An electron in an orthorhombic nanocrystal with 10 facets

In nm, the crystal is cut out by z ≤ 1, x + z ≤ 3 and y + z ≤ 2, with their images under all sign changes. Bound the lowest eigenvalue λ of the continuum −∇² with hard walls, and the confinement energy 38.1λ/m meV for an effective mass of m = 0.25 electron masses.

Bounds are rounded outwards (lower ones down, upper ones up). Gaps, percentages and energies in meV come from the printed bounds.

facet | copies | corners | area | distance from (0, 0, 0) | copies×area/distance
z = 1 | 2 | (−2, −1, 1), (2, −1, 1), (2, 1, 1), (−2, 1, 1) | 8 | 1 | 16
x + z = 3 | 4 | (3, −2, 0), (3, 2, 0), (2, 1, 1), (2, −1, 1) | 3√2 | 3√2/2 | 8
y + z = 2 | 4 | (−3, 2, 0), (−2, 1, 1), (2, 1, 1), (3, 2, 0) | 5√2 | √2 | 20

The volume is 16/3 + 12 + 40/3 = 92/3, and a ball of that volume has a lower level (Faber–Krahn), so λ ≥ 2.617. A trial state that is constant on scaled copies of the surface gives λ ≤ π²Σ(area/distance)/(3×volume) ≈ π²×44.000/(3×30.667), at most 4.721.

The section at height z or −z has the area S = 24 − 20z + 4z² for 0 ≤ z ≤ 1. By Faber–Krahn in the plane it costs at least V = (2.4048255…)²π/S, so the lowest level of −f″ + Vf is a lower bound. With each slab's least V, integrate −f″ + Vf = 3.45f downwards from f(1) = 0:

down to z | largest S | V ≥ | −f′/f
0.95 | 8.610 | 2.11 | 20.0
0.9 | 9.240 | 1.96 | 9.95
0.85 | 9.890 | 1.83 | 6.59
0.8 | 10.56 | 1.72 | 4.89
0.75 | 11.25 | 1.61 | 3.85
0.7 | 11.96 | 1.51 | 3.15
0.65 | 12.69 | 1.43 | 2.63
0.6 | 13.44 | 1.35 | 2.23
0.55 | 14.21 | 1.27 | 1.91
0.5 | 15.00 | 1.21 | 1.64
0.45 | 15.81 | 1.14 | 1.41
0.4 | 16.64 | 1.09 | 1.21
0.35 | 17.49 | 1.03 | 1.02
0.3 | 18.36 | 0.989 | 0.856
0.25 | 19.25 | 0.943 | 0.700
0.2 | 20.16 | 0.901 | 0.553
0.15 | 21.09 | 0.861 | 0.412
0.1 | 22.04 | 0.824 | 0.274
0.05 | 23.01 | 0.789 | 0.139
0 | 24.00 | 0.757 | 0.0042

With no node and f still growing at the middle, λ ≥ 3.45. Among states even under x → −x, y → −y and z → −z, Liu's Crouzeix–Raviart bound (10742 faces) puts the first two levels above 3.66 and 6.18. Given the second, Lehmann–Goerisch turns each Ritz upper bound into a lower one, here with polynomials on 60 tetrahedra:

degree | functions | lower | upper | gap/upper | time
2 | 86 | 3.81 | 3.99 | 4.5% | 20 ms
3 | 282 | 3.9161 | 3.9231 | 0.18% | 40 ms
4 | 660 | 3.9198 | 3.9212 | 0.036% | 90 ms
6 | 2202 | 3.92063 | 3.92081 | 0.0046% | 0.4 s

With 3.92063 ≤ λ ≤ 3.92081, the energy is 597.504 to 597.532 meV, of which Faber–Krahn proves 67% and the slices 88%. The lowest level that is odd under x → −x lies in [5.0708, 5.0728], by the same method, so it is 175.25 to 175.60 meV higher. The lowest level that is odd under y → −y lies in [6.9954, 7.0008], by the same method, so it is 468.56 to 469.42 meV higher. The lowest level that is odd under z → −z lies in [11.52, 11.68], by the same method, so it is 1158 to 1183 meV higher.